Ten bosons on Haldane's sphere at 2l = 7 with V₀ and V₂ repulsion

N = 10 bosons share the 8 orbitals of one Landau level on a sphere, a finite shell with l = 7/2. That is one flux quantum below the value 2l = N − 2 of the Moore–Read ν = 1 state. With n_m the number of pairs of angular momentum 2l − m (m even), and Haldane's pseudopotentials V_m as coefficients,
H = n₀ + 0.1 n₂.
Bound the ground-state energy E.

Bounds are rounded outwards (lower ones down, upper ones up), and the certificate's constant down. Gaps come from the printed numbers.

The 4 numbers n_m ≥ 0 sum to 45. Spread evenly over the pair states they give 20.13, the mean energy of all 19,448 states. The occupations 30005002 of the L_z orbitals give E ≤ 13.19. An unrestricted condensate (40 ms) gives E ≤ 14.89. The best vector in 734 occupation states (20 ms) gives E ≤ 10.72. Gaps to the best upper bound are given as shares of the 9.41 gained below that mean.

Minimizing ⟨H⟩ over mean n_m, under conditions that every state obeys, bounds E from below. The rank-k density multipole has the square G_k = 10 + 2 Σ R_k(m) n_m ≥ 0, where the 6j symbol in R_k(m) = 8(−1)^m{7/2 7/2 7−m; 7/2 7/2 k} makes it a polynomial in x = (7 − m)(8 − m)/31.5 − 1: R₁ = x, R₂ = (63 x² + 2 x − 21)/40.
With G₁ alone, the minimum 4.00 has n₂ = 40 and n₄ = 5, where R₁ ≈ −0.048, −0.619 and G₁ = 0. Dually, with rounded multipliers, every V_m ≥ 0.1083 + 0.1750 R₁, and Σ R_k n_m ≥ −5, so E ≥ 45·0.1083 − 5·0.1750 ≥ 3.99.
With G₁ and G₂ alone, the minimum 9.35 has n₀ = 250/39, n₂ = 765/26 and n₆ = 55/6, where R₂ ≈ 0.467, −0.524, 0.810 and G₁ = G₂ = 0. Dually, again with rounded multipliers, every V_m ≥ 0.3209 + 0.6558 R₁ + 0.3622 R₂, so E ≥ 45·0.3209 − 5·1.0180 ≥ 9.35.
Each row gives the bound, and the multipole that its minimum violates most, both from unrounded n_m.
conditions | E ≥ | gap | worst multipole | time
G_k, k ≤ 1 | 4.00 | 71% | G₂ = −31 | <1 ms
G_k, k ≤ 2 | 9.35 | 15% | all ≥ 0 | <1 ms

A rounded certificate for the full linear program subtracts
0.328 G₁ + 0.181 G₂
from H, leaving the constant −5.0900 and pair energies ≥ 0.3208. So E ≥ 45·0.3208 − 5.0900 ≥ 9.34. The best trial state's excess of 1.38 over that sits, by unrounded values, in G₂ (56%), n₄ (41%) and G₁ (3%). The unrounded certificate, which isn't printed, proves the stronger 9.35.

In all, 9.35 ≤ E ≤ 10.72, with the lower bound from the unrounded certificate.

The mean n_m at each optimum, and the structure factor from all the unrounded n_m (uncertified):
m | x | spread evenly | linear program | best trial
0 | 0.78 | 18.75 | 6.41 | 8.45
2 | −0.05 | 13.75 | 29.42 | 22.62
4 | −0.62 | 8.75 | 0 | 8.22
6 | −0.94 | 3.75 | 9.17 | 5.70
G_k/10 for k = 1, …, 7, linear program: 0, 0, 0.06, 4.38, 3.07, 1.12, 2.52.
Best trial: 0.01, 0.42, 1.26, 2.83, 2.59, 2.03, 2.31.

With the same H and other fluxes:
2l | E ≥ | E ≤
5 | 14.30 | 15.49
6 | 11.57 | 12.31
7 | 9.35 | 10.72
8 | 7.74 | 8.64
The cusp E(6) + E(8) − 2E(7) lies between −2.13 and 2.25, which leaves its sign open.